Ground-state conditions that use the Hamiltonian: one Si=C bond and one Si–C σ bond of the molecule C=[SiH]C(=C)F

The molecule C₃H₅FSi (SMILES C=[SiH]C(=C)F, with its heavy atoms numbered from the left). Bond lengths in Å: C1–Si 1.75; Si–C3 1.88. We keep 6 electrons in 6 localized RHF/6-31G orbitals, and freeze the other 40. Filled in the mean field: 1 = σ(C1–Si), 2 = σ(Si–C3), 3 = π(C1–Si). Empty: 4 = π*(C1–Si), 5 = σ*(Si–C3), 6 = σ*(C1–Si).

H = Σ h_pq E_pq + ½ Σ (pq|rs)(E_pq E_rs − δ_qr E_ps), where E_pq = a_p†a_q + b_p†b_q, and a and b annihilate up and down electrons. Our bounds are for this finite model, defined by these rounded integrals, with h_pq = h_qp, (pq|rs) = (qp|rs) = (rs|pq) and all others zero. Repulsion integrals under 8 were replaced by their mean field. All energies are in millihartree.
h11 = −2617, h22 = −2327, h33 = −1948, h44 = −1774, h55 = −1593, h66 = −1745, h12 = −68, h15 = −48, h16 = −84, h25 = −64, h26 = 72, h34 = −87, h56 = 102
(11|11) = 605, (11|22) = 270, (11|33) = 413, (11|44) = 395, (11|55) = 308, (11|66) = 513, (22|22) = 614, (22|33) = 246, (22|44) = 274, (22|55) = 480, (22|66) = 290, (33|33) = 367, (33|44) = 359, (33|55) = 266, (33|66) = 380, (44|44) = 372, (44|55) = 289, (44|66) = 381, (55|55) = 429, (55|66) = 313, (66|66) = 475
(13|13) = 52, (14|14) = 20, (15|15) = 17, (16|16) = 113, (24|24) = 10, (25|25) = 107, (26|26) = 14, (34|34) = 111, (35|35) = 9, (36|36) = 22, (45|45) = 14, (46|46) = 29, (56|56) = 27
(11|15) = −10, (11|16) = 81, (11|25) = 46, (11|26) = −33, (11|34) = 68, (11|56) = −11, (22|15) = 34, (22|16) = −43, (22|25) = −92, (22|26) = 20, (22|34) = −54, (22|56) = −39, (33|16) = 45, (33|25) = 32, (33|26) = −19, (33|34) = 60, (44|16) = 39, (44|25) = 33, (44|26) = −14, (44|34) = 43, (55|15) = 17, (55|16) = −39, (55|25) = −49, (55|26) = 10, (55|34) = −44, (55|56) = −20, (66|16) = 69, (66|25) = 40, (66|26) = −25, (66|34) = 52, (66|56) = −10
(12|16) = −12, (12|25) = 10, (12|34) = −8, (12|56) = −8, (13|14) = 8, (13|24) = −10, (13|46) = 35, (14|36) = 19, (15|56) = −18, (16|25) = −8, (16|34) = 84, (23|24) = −8, (23|45) = −9, (24|35) = −8, (24|45) = 11, (24|46) = −8, (25|26) = −18, (25|34) = −9, (25|56) = 11, (26|34) = −9, (26|56) = 11, (35|45) = −10

We want to raise a lower bound on the energy E of the lowest singlet by using that it is an eigenstate, and not just any state. The variational 2-RDM (two-electron reduced density matrix) lower bound, or bootstrap, is a semidefinite program. Its unknowns are the one- and two-body moments (expectation values), and it minimizes ⟨H⟩ under conditions that the true state meets. The moments that it finds, the minimizer, need not be those of any state. They can be taken real, and averaged over spin rotations and the changes of orbitals' signs that leave H unchanged. They obey the sum rules ⟨N⟩ = 6, ⟨E_pq N⟩ = 6⟨E_pq⟩ and ⟨S²⟩ = 0, with ⟨b_p†a_q S₊⟩ = 0 since S₊ = Σ a_p†b_p annihilates a singlet. The usual conditions are ⟨O†O⟩ ≥ 0 for every O that removes two electrons (the P condition), adds two (Q) or moves one (G), and each splits into a singlet and a triplet block by the spin of O. We first tried the removal, attachment and spin-flip conditions below on top of P, Q and G, with thresholds just under the exact ones, but together they closed under 1% of the gap. So, to give them more to do, we start with Q alone. At each step we try further conditions, going on to larger ones, up to a limit, if none gains much. We shortlist them by their results, and from that list keep the cheapest that gains at least two thirds as much as the best.

For orbital 1, say, α1 = a1†a1, β1 = b1†b1, α1′ = 1 − α1, n1 = E11, m1 = 2 − n1, S1 is its spin, and z1, s1 and d1 project on zero, single and double occupation. A configuration lists the number of electrons in each orbital. The upper bound comes from a trial state, here the lowest singlet eigenvector, at −8642.947. Its main configurations, with their weights rounded down, are 222000 93.4%, 220200 4.2%, 121101 1.0%, 202020 0.51%, 022002 0.38%, 211110 0.06%. Numbers are computed in floating point unless they are called proved. Proved bounds are rounded outwards. Unproved energies and gains can be off by 1 in their last digit, as we round them so that they add up. Working uses the printed numbers, an expectation value given without working uses the unrounded moments, and a 0 may be a small number rounded.

If O takes the state into sectors whose energies are all at least E + Δ, then ⟨O†[H, O]⟩ ≥ Δ⟨O†O⟩. With O a combination of single annihilators (removal) or creators (attachment), this is a matrix condition on the two-body moments, as in the extended Koopmans theorem. For spin flips, O is a combination of the a_p†b_q, and we add the same inequality for O†, which cancels the three-body terms.

We need proved thresholds Δ. The trial state proves E ≤ −8642.946, and P, Q and G prove these bounds on the neighbouring sectors, all rounded outwards.
Removing an electron gives a doublet, at least −8319.605. So removal energies are at least −8319.605 − (−8642.946) ≥ 323.
Adding an electron gives a doublet, at least −8486.719. So attachment energies are at least −8486.719 − (−8642.946) ≥ 156.
Flipping a spin gives a triplet, at least −8518.669. So spin-flip energies are at least −8518.669 − (−8642.946) ≥ 124.

Step 1. Q alone gives −10014.759, which leaves a gap of 1371.812. We show a few of the moments, rounded, in units of 10⁻³. We mostly pick ones that differ a lot from the trial state's, or that a test below depends on.
moment | meaning | trial state | minimizer
d4 | π*(C1–Si) doubly occupied | 44 | 1000
d5 | σ*(Si–C3) doubly occupied | 6 | −1897
n4 | electrons in π*(C1–Si) | 100 | 2000
n5n6 | electrons in σ*(Si–C3) times electrons in σ*(C1–Si) | 1 | 5820
S5·S6 | spin correlation of σ*(Si–C3) and σ*(C1–Si) | 0 | −1925
E52 | an electron from σ(Si–C3) to σ*(Si–C3) | 9 | 522
E61 | an electron from σ(C1–Si) to σ*(C1–Si) | 1 | −901
Against the trial state, the minimizer changes the terms of H that move no electrons by −857.34. Among the others, it saves most on moving an electron from σ(C1–Si) to σ*(C1–Si) (−482.14).

The largest Δ at which each condition holds in the trial state is 332 for removal, 164 for attachment and 133 for spin flips, and in the minimizer 139, 558 and −23. That leaves out the eigenvectors of the right-hand side's matrix with eigenvalues under 0.0001.

At each step we search separately for broken removal, attachment and spin-flip inequalities, and reserve up to two numbered tests for them in this step, and up to one in each later step, even if other kinds of test promise more. To find the other numbered tests, we scan thousands of simple inequalities at the minimizer, and pick a few that it breaks, favouring short ones with a large estimated gain.

(1) This tests the energy of flipping a spin in σ*(Si–C3), with O = a5†b5. We write out the commutator's largest terms, with the moments as plain numbers, and add the others last.
⟨[O†, [H, O]]⟩ = ⟨72 S5·S6 + 24 E61n5 − 40 E52n6 − 33 E52n4 + 49 E52n5 + 46 E52m1 + (136/3) S1·S5 + …⟩ = 72(−1.925) + 24(2.5583) − 40(−1.2685) − 33(1.0449) + 49(0.5112) + 46(0.281) + (136/3)(−0.2378) + 6.84 ≈ −26.91
⟨O†O + OO†⟩ = ⟨n5 − 2 d5⟩ = 2.8928
With Δ = 124, ⟨[O†, [H, O]]⟩ − Δ⟨O†O + OO†⟩ = −26.91 − 124(2.8928) ≈ −385.62, which is impossible. The trial state gives 1.13.

(2) This tests the energy of removing an electron from π(C1–Si) and π*(C1–Si), with O = −b3 + 2 b4.
⟨O†[H, O]⟩ = ⟨−1402 d4 − 603 n4n5 − 541.5 n4 − 681 n4n6 + 706 m1n4 + 317 − 339.5 n5 + …⟩ = −1402(1) − 603(−1.8029) − 541.5(2) − 681(−1.3817) + 706(0.6128) + 317 − 339.5(−0.9014) + 105.31 ≈ 704.06
⟨O†O⟩ = ⟨1 − ½ m3 + 2 n4 − 2 E43⟩ = 4.9999
With Δ = 323, ⟨O†[H, O]⟩ − Δ⟨O†O⟩ = 704.06 − 323(4.9999) ≈ −910.91, which is impossible. The trial state gives 31.55.

(3) This tests a diagonal element of P on σ*(Si–C3), with u = a5b5.
⟨u†u⟩ = ⟨α5β5⟩ = −1897, which is impossible. The trial state gives 5.6.

Erdahl's T1 condition is ⟨O†O + OO†⟩ ≥ 0 for any sum O of products of three annihilators. The three-body terms cancel. Three sets in braces give the orbitals for each of O's three factors.
A condition's cost is its number of Lagrange multipliers: one for an equation or inequality, and r(r + 1)/2 for each spin block with r rows, which makes 2034 for P, Q and G. Its least eigenvalue is that of its matrix at the current minimizer, in the moments' units, with a row for each distinct product of operators. Its gain is the rise in the bound when we add it and solve again.
To search for good orbitals for a type of condition, we estimate the gains of many choices, solve with up to three of the most promising, and list the best. Other candidates may just take the orbitals of a numbered test. In all we solve with 17 conditions, and list 12. From a long list like this one we also drop some at random, but never the best of all.
condition | cost | least eigenvalue | gain
(2) alone | 1 | – | 489.856
(3) alone | 1 | – | 466.772
(1) alone | 1 | – | 265.650
(3) for every choice of orbitals | 6 | – | 466.872
removal energies ≥ 323 | 21 | – | 497.903
attachment energies ≥ 156 | 21 | – | 0.000
T1 on {2,4}{2,5}{3,5} | 88 | −1984 | 1001.649
triplet P | 120 | −500 | 899.442
singlet P | 231 | −1999 | 1114.987
triplet G | 666 | −2999 | 1255.094
singlet G | 666 | −5997 | 1359.949
spin-flip energies ≥ 124 | 666 | – | 350.603
We keep T1 on {2,4}{2,5}{3,5}, and the gap falls to 370.163.

Step 2.
moment | meaning | trial state | minimizer
n4 | electrons in π*(C1–Si) | 100 | 1334
m1n5 | holes in σ(C1–Si) times electrons in σ*(Si–C3) | 1 | 724
S5·S6 | spin correlation of σ*(Si–C3) and σ*(C1–Si) | 0 | 515
E61 | an electron from σ(C1–Si) to σ*(C1–Si) | 1 | −108
E65² | a pair from σ*(Si–C3) to σ*(C1–Si) | 2 | −2687

(4) This tests the energy of flipping a spin in σ(C1–Si), σ*(Si–C3) and σ*(C1–Si), with O = −a1†b5 + 2 a5†b6 + 2 a6†b5.
⟨[O†, [H, O]]⟩ = ⟨900.5 E65² + 774 − 1158 d6 − 651 m1n5 − 299 n4n6 + (2323/6) E61n5 + 652.5 m1n6 + …⟩ = 900.5(−2.687) + 774 − 1158(0.4133) − 651(0.7243) − 299(−1.381) + (2323/6)(1.0123) + 652.5(−0.5834) + 2562.16 ≈ 390.58
⟨O†O + OO†⟩ = ⟨1 − ½ m1 + (7/2) n5 + 4 n6 + ½ m1n5 − 4 n5n6 + ⅔ S1·S5 + (16/3) S5·S6 − 2 E61 + (8/3) E61n5 + (4/3) E51E65 + 4 E51E56 − 8 E65²⟩ = 25.4085
With Δ = 124, ⟨[O†, [H, O]]⟩ − Δ⟨O†O + OO†⟩ = 390.58 − 124(25.4085) ≈ −2760.07, which is impossible. The trial state gives 762.53. Mixing in 2760.07/3522.6 ≈ 78% of the trial state would repair it, so alone it can close at most that much of the gap.

(5) An orbital that is empty or doubly occupied acts as a spin ½ (Anderson's pseudospin), which adding a pair flips. W = ¼[(n5 − 1)(n6 − 1) − (E56² + E65²)] is a product of the pseudospins of σ*(Si–C3) and σ*(C1–Si). It is ¼ or −¾ if neither is singly occupied, and otherwise 0. So W ≤ ¼(1 − s5).
⟨¼(1 − s5) − W⟩ = ⟨¼ n6 + ½ d5 − ¼ n5n6 + ½ E65²⟩ = ¼(−579) + ½(9) − ¼(607) + ½(−2687) = −1635.5, which is impossible. The trial state gives 9.

T2 is like T1, but for products of a creator followed by two annihilators. We can ask that a few orbitals have a positive reduced density matrix, with only the electron numbers and spins that the other orbitals can complete. Its higher moments are new unknowns, shared with any other condition on those orbitals. The stability condition is ⟨[O†, [H, O]]⟩ ≥ 0 for every combination O of the E_pq, which keeps N and S and so can't lower the energy. A density matrix has a row for each allowed state. Higher moments are chosen to make the least eigenvalue as large as possible, even where kept conditions share them.
We solve with 17 conditions, and list 12.
condition | cost | least eigenvalue | gain
(5) alone | 1 | – | 43.830
(4) alone | 1 | – | 19.819
density matrix of {5,6} | 15 | −823 | 81.211
T2 on {6}†{5}{1,5,6} | 18 | −2799 | 121.266
removal energies ≥ 323 | 21 | – | 11.825
attachment energies ≥ 156 | 21 | – | 27.326
triplet P | 120 | −427 | 114.923
singlet P | 231 | −1594 | 221.581
stability condition | 666 | – | 7.427
spin-flip energies ≥ 124 | 666 | – | 86.447
triplet G | 666 | −1970 | 274.736
singlet G | 666 | −3930 | 361.089
The last addition has cut the gain of removal energies ≥ 323 from 497.903 to 11.825. We keep singlet G, and the gap falls to 9.074.

Step 3. The unit is now 10⁻⁴.
moment | meaning | trial state | minimizer
z1 | σ(C1–Si) empty | 46 | 98
m1n5 | holes in σ(C1–Si) times electrons in σ*(Si–C3) | 6 | 248
n5n6 | electrons in σ*(Si–C3) times electrons in σ*(C1–Si) | 7 | 223
S1·S6 | spin correlation of σ(C1–Si) and σ*(C1–Si) | −56 | −99
E61² | a pair from σ(C1–Si) to σ*(C1–Si) | −1295 | −1884
With K = n4 + n5 + n6 electrons excited, ⟨K(K − 1)⟩/⟨K⟩ would be 1 for double excitations alone. It is 1.05 in the trial state and 1.76 in the minimizer, whose excitations come in larger bunches.

(6) The spin of σ(C1–Si) can't pair fully with π(C1–Si) and σ*(C1–Si) at once. They have spin j ≤ 1, and its product with a spin ½ is at least −(j + 1)/2. So S1·(S3 + S6) ≥ −s1.
⟨s1 + S1·S3 + S1·S6⟩ = 49 + (−53) + (−99) = −103, which is impossible. The trial state gives 0.8.

(7) X = β1′ + α2′ + α6 − α1′ − β2′ takes integer values, so X(X − 1) ≥ 0.
⟨½X(X − 1)⟩ = ⟨α1′ + β2′ − α1′β1′ − α1′α2′ + β1′α2′ + α1′β2′ − β1′β2′ − α1′α6 + β1′α6 − α2′β2′ + α2′α6 − β2′α6⟩ = 123 + 85 − 98 − 41 + 25 + 25 − 41 − 112 + 46 − 97 + 40 − 55 = −100, which is impossible. The trial state gives 25.2. So alone it can close at most 100/125.2 ≈ 80% of the gap.

We solve with 13 conditions, and list 11.
condition | cost | least eigenvalue | gain
(6) alone | 1 | – | 1.142
(7) alone | 1 | – | 0.907
attachment energies ≥ 156 | 21 | – | 0.000
removal energies ≥ 323 | 21 | – | 0.000
T2 on {1,4}†{1}{3,6} | 46 | −60 | 1.535
T1 on {2}{1,5,6}{1,5,6} | 51 | −130 | 2.149
(6) for every choice of orbitals | 60 | – | 1.772
triplet P | 120 | −16 | 0.149
singlet P | 231 | −325 | 2.585
triplet G | 666 | −114 | 3.696
spin-flip energies ≥ 124 | 666 | – | 0.018
We keep singlet P, and the gap falls to 6.489.

Step 4.
moment | meaning | trial state | minimizer
d6 | σ*(C1–Si) doubly occupied | 48 | 83
z1 | σ(C1–Si) empty | 46 | 83
m1n5 | holes in σ(C1–Si) times electrons in σ*(Si–C3) | 6 | 181
m2n6 | holes in σ(Si–C3) times electrons in σ*(C1–Si) | 15 | 193
E61² | a pair from σ(C1–Si) to σ*(C1–Si) | −1295 | −1737
Against the trial state, the minimizer changes the terms of H that move no electrons by +8.33. Among the others, it saves most on moving a pair from σ(C1–Si) to σ*(C1–Si) (−4.99), then a pair from σ(Si–C3) to σ*(Si–C3) (−2.81), then a pair from π(C1–Si) to π*(C1–Si) (−1.71).
⟨K(K − 1)⟩/⟨K⟩ is 1.65, against 1.05 in the trial state.

(8) The spin of σ*(C1–Si) can't pair fully with σ(C1–Si) and π*(C1–Si) at once. They have spin j ≤ 1. So S6·(S1 + S4) ≥ −s6.
⟨s6 + S1·S6 + S4·S6⟩ = 70 + (−79) + (−59) = −68, which is impossible. The trial state gives 6.5.

(9) The spin of π*(C1–Si) can couple to σ(C1–Si) only while that holds one electron, and S1·S4 is −¾ in a singlet and ¼ in a triplet. So S1·S4 ≤ ¼ s1.
⟨¼ s1 − S1·S4⟩ = ¼(63) − 44 = −28.25, which is impossible. The trial state gives 0.3.

We solve with 15 conditions, and list 11.
condition | cost | least eigenvalue | gain
(9) alone | 1 | – | 0.430
(8) alone | 1 | – | 1.008
attachment energies ≥ 156 | 21 | – | 0.000
removal energies ≥ 323 | 21 | – | 0.000
(9) for every choice of orbitals | 30 | – | 1.288
T2 on {1,6}†{4}{1,6} | 46 | −46 | 1.461
(8) for every choice of orbitals | 60 | – | 1.583
T1 on {1,2}{5,6}{2,5,6} | 115 | −48 | 1.709
triplet P | 120 | −4.8 | 0.037
triplet G | 666 | −90 | 2.989
spin-flip energies ≥ 124 | 666 | – | 0.000
We keep triplet G, and the gap falls to 3.500.

Step 5.
moment | meaning | trial state | minimizer
z1 | σ(C1–Si) empty | 46 | 64
m1m2 | holes in σ(C1–Si) times holes in σ(Si–C3) | 4 | 120
m2n6 | holes in σ(Si–C3) times electrons in σ*(C1–Si) | 15 | 134
S1·S4 | spin correlation of σ(C1–Si) and π*(C1–Si) | 27 | 40
E61² | a pair from σ(C1–Si) to σ*(C1–Si) | −1295 | −1457
⟨K(K − 1)⟩/⟨K⟩ is 1.41, against 1.05 in the trial state.

(10) W = 2 S1·S6 − 3 S1·S4 vanishes unless σ(C1–Si) has an unpaired electron. If only orbital 6 has one too, W ≥ −3/2, and if only 4 has, W ≥ −¾. If both have, W is −¼ in the quartet and ¼ ± ½√19 in the doublets. So, rounding down, W ≥ −2 s1.
⟨2 s1 + 2 S1·S6 − 3 S1·S4⟩ = 2(96) + 2(−58) − 3(40) = −44, which is impossible. The trial state gives 26.4.

T2′ extends T2 by letting each of its two squares add its own single annihilators, on any of the same orbitals, to O. Braces limit O to some orbitals. Doublet or quartet limits O to that spin.
We solve with 29 conditions, and list 12.
condition | cost | least eigenvalue | gain
attachment energies ≥ 156 | 21 | – | 0.000
removal energies ≥ 323 | 21 | – | 0.000
T1 on {1,2}{5,6}{2,5,6} | 115 | −17 | 0.481
triplet P | 120 | −2.8 | 0.029
(10) for every choice of orbitals | 120 | – | 0.097
density matrices of {1,2,5} and {1,4,6} | 210 | −2.1 | 0.724
T1 on {1,2,5,6} | 220 | −20 | 0.776
quartet T2 on {1,2,3,6}†{1,4,6}{3,4,6} | 300 | −20 | 0.934
T1 on {1,4}{1,2,3,6}{2,3,4,6} | 573 | −36 | 1.351
T2′ on {1,4,6} | 606 | −33 | 0.374
spin-flip energies ≥ 124 | 666 | – | 0.000
T2′ on {1,2,4}†{1,4}{3,6} | 673 | −22 | 0.693
We keep quartet T2 on {1,2,3,6}†{1,4,6}{3,4,6}, and the gap falls to 2.566.

How much does the threshold matter? The least removal energy, from the sectors' lowest eigenvalues, is 327.6. We impose the removal condition with several thresholds, valid or not.
Δ | bound at the start | with our other additions
123 | −10014.759 | −8645.513
323 | −9516.856 | −8645.513
337 | −9491.544 | −8645.283
362 | −9451.952 | −8622.457
432 | −9371.238 | over 100 above the trial state
From Δ = 362 on, a result lies above the trial state's −8642.947. So a threshold that is only guessed can give a false bound.

Our five additions cost 1951. Leaving out each addition in turn would lose 0.212, 31.178, 1.421, 0.824 and 0.934. For comparison, P, Q and G leave 3.579 alone, or 0.070 with all of T2′.

For the conditions that we kept, the Lagrange multipliers write H as a constant plus terms with nonnegative expectation values (a sum-of-squares certificate, too long to print). Rounding them and the trial state, checking in exact arithmetic and rounding the result outwards proves −8645.514 ≤ E ≤ −8642.946.
Evaluating the certificate in the trial state shows where the remaining gap is, rounded so as to add up: 0.334 in Q, 0.164 in T1 on {2,4}{2,5}{3,5}, 1.154 in singlet G, 0.190 in singlet P, 0.314 in triplet G and 0.410 in quartet T2 on {1,2,3,6}†{1,4,6}{3,4,6}.